Bounding H² instead of H: four Pauli strings on two qubits

Each site has a spin ½ with Pauli matrices X, Y, Z, and a string is a product of these. Enclose the lowest eigenvalue E₀ of
  (a) H = −3X₁ + Z₂ + 2X₁X₂ + X₁Z₂
  (b) H = −X₁ − Z₂ − X₁X₂ + X₁Z₂
  (c) H = X₁ − Z₂ + X₁X₂ + X₁Z₂
  (d) H = 4X₁ − 4Z₂ − 3X₁X₂ − 3X₁Z₂

Bounds, including intermediate ones, are rounded outwards (lower ones down, upper ones up). Percentages come from the rounded numbers as printed.

(a) A sum Σ aP of mutually anticommuting strings squares to Σ a², so it is at least −√(Σ a²). Splitting the terms into such groups,
  2X₁X₂ + Z₂ ≥ −√(4 + 1) = −√5
  −3X₁ + X₁Z₂ ≥ −4 (term by term)
and E₀ ≥ −4 − √5 ≥ −6.2361.

In H², only commuting pairs leave cross terms:
  2(−3X₁)(Z₂) = −6X₁Z₂
  2(−3X₁)(2X₁X₂) = −12X₂
  2(−3X₁)(X₁Z₂) = −6Z₂
  2(Z₂)(X₁Z₂) = 2X₁
So H² = 15 − 6X₁Z₂ − 12X₂ − 6Z₂ + 2X₁.

Grouping again,
  −12X₂ − 6Z₂ ≤ √(144 + 36) = 6√5
  2X₁ − 6X₁Z₂ ≤ 8 (term by term)
Thus H² ≤ 23 + 6√5 and E₀ ≥ −6.0347.

Squaring once more helps. B = H² − 15 has B² = 220 + 72X₁ − 24Z₂ − 48X₁X₂ − 24X₁Z₂, where
  −48X₁X₂ − 24Z₂ ≤ √(2304 + 576) = 24√5
  72X₁ − 24X₁Z₂ ≤ 96 (term by term)
so B ≤ 19.2267 and E₀ ≥ −5.8504.

For an upper bound, take these blocks side by side (unnormalized, with Z = 1 on ↑):
  |↑⟩ + |↓⟩ on site 1, with ⟨X₁⟩ = 1
  2|↑⟩ − 5|↓⟩ on site 2, with ⟨X₂⟩ = −20/29, ⟨Z₂⟩ = −21/29
A term's mean is the product of its parts' means in the blocks. This gives ⟨H⟩ = −3 − 21/29 + 2·(−20/29) − 21/29 = −169/29 ≤ −5.8275.

Hence −5.8504 ≤ E₀ ≤ −5.8275, a gap of 0.39% of the trial energy's depth below the spectrum's mean (at 0). Numerically (uncertified) E₀ ≈ −5.8284, so the lower bound has 96% of the slack.

(b) Grouping the terms,
  −X₁X₂ − Z₂ ≥ −√(1 + 1) = −√2
  −X₁ + X₁Z₂ ≥ −2 (term by term)
and E₀ ≥ −2 − √2 ≥ −3.4143.

The cross terms are
  2(−X₁)(−Z₂) = 2X₁Z₂
  2(−X₁)(−X₁X₂) = 2X₂
  2(−X₁)(X₁Z₂) = −2Z₂
  2(−Z₂)(X₁Z₂) = −2X₁
So H² = 4 + 2X₁Z₂ + 2X₂ − 2Z₂ − 2X₁. Shifting H cancels X₁Z₂, Z₂ and X₁: (H − 1)² = 5 + 2X₂ + 2X₁X₂.

Grouping again,
  2X₂ + 2X₁X₂ ≤ 4 (term by term)
Thus (H − 1)² ≤ 9 and E₀ ≥ −2.

For an upper bound, take the state with X₁ = X₂ = 1. Only products of the fixed strings have nonzero means, so ⟨Z₂⟩ = ⟨X₁Z₂⟩ = 0, ⟨X₁X₂⟩ = 1. This gives ⟨H⟩ = −1 − 1 = −2. The bounds meet, so E₀ = −2.

(c) Grouping the terms,
  X₁X₂ − Z₂ ≥ −√(1 + 1) = −√2
  X₁ + X₁Z₂ ≥ −2 (term by term)
and E₀ ≥ −2 − √2 ≥ −3.4143.

The cross terms are
  2(X₁)(−Z₂) = −2X₁Z₂
  2(X₁)(X₁X₂) = 2X₂
  2(X₁)(X₁Z₂) = 2Z₂
  2(−Z₂)(X₁Z₂) = −2X₁
So H² = 4 − 2X₁Z₂ + 2X₂ + 2Z₂ − 2X₁.

Grouping again,
  2X₂ + 2Z₂ ≤ √(4 + 4) = 2√2
  −2X₁ − 2X₁Z₂ ≤ 4 (term by term)
Thus H² ≤ 8 + 2√2 and E₀ ≥ −3.2907.

Squaring once more helps. B = H² − 4 has B² = 16 − 8X₁ + 8Z₂ − 8X₁X₂ − 8X₁Z₂, where
  −8X₁X₂ + 8Z₂ ≤ √(64 + 64) = 8√2
  −8X₁ − 8X₁Z₂ ≤ 16 (term by term)
so B ≤ 6.5814 and E₀ ≥ −3.2530.

For an upper bound, take these blocks side by side:
  |↑⟩ − |↓⟩ on site 1, with ⟨X₁⟩ = −1
  4|↑⟩ + |↓⟩ on site 2, with ⟨X₂⟩ = 8/17, ⟨Z₂⟩ = 15/17
This gives ⟨H⟩ = −1 − 15/17 + (−1)·(8/17) + (−1)·(15/17) = −55/17 ≤ −3.2352.

Hence −3.2530 ≤ E₀ ≤ −3.2352, a gap of 0.55% of the trial energy's depth below the spectrum's mean (at 0). Numerically E₀ ≈ −3.2361, so the lower bound has 95% of the slack.

(d) Grouping the terms,
  −3X₁X₂ − 4Z₂ ≥ −√(9 + 16) = −5
  4X₁ − 3X₁Z₂ ≥ −7 (term by term)
and E₀ ≥ −12.

The cross terms are
  2(4X₁)(−4Z₂) = −32X₁Z₂
  2(4X₁)(−3X₁X₂) = −24X₂
  2(4X₁)(−3X₁Z₂) = −24Z₂
  2(−4Z₂)(−3X₁Z₂) = 24X₁
So H² = 50 − 32X₁Z₂ − 24X₂ − 24Z₂ + 24X₁. Shifting H cancels Z₂ and X₁: (H − 3)² = 59 − 14X₁Z₂ − 24X₂ + 18X₁X₂.

Grouping again,
  −24X₂ − 14X₁Z₂ ≤ √(576 + 196) = 2√193
  18X₁X₂ ≤ 18
Thus (H − 3)² ≤ 77 + 2√193 and E₀ ≥ −7.2365.

Squaring once more helps. B = (H − 3)² − 59 has B² = 1096 − 864X₁, where
  −864X₁ ≤ 864
so B ≤ 14√10 and E₀ ≥ −7.1623.

For an upper bound, take these blocks side by side:
  |↑⟩ − |↓⟩ on site 1, with ⟨X₁⟩ = −1
  4|↑⟩ − 3|↓⟩ on site 2, with ⟨X₂⟩ = −24/25, ⟨Z₂⟩ = 7/25
This gives ⟨H⟩ = 4·(−1) − 4·(7/25) − 3·(−1)·(−24/25) − 3·(−1)·(7/25) = −7.16.

Hence −7.1623 ≤ E₀ ≤ −7.16, a gap of 0.032% of the trial energy's depth below the spectrum's mean (at 0). Numerically E₀ ≈ −7.16228, so the upper bound has over 99% of the slack.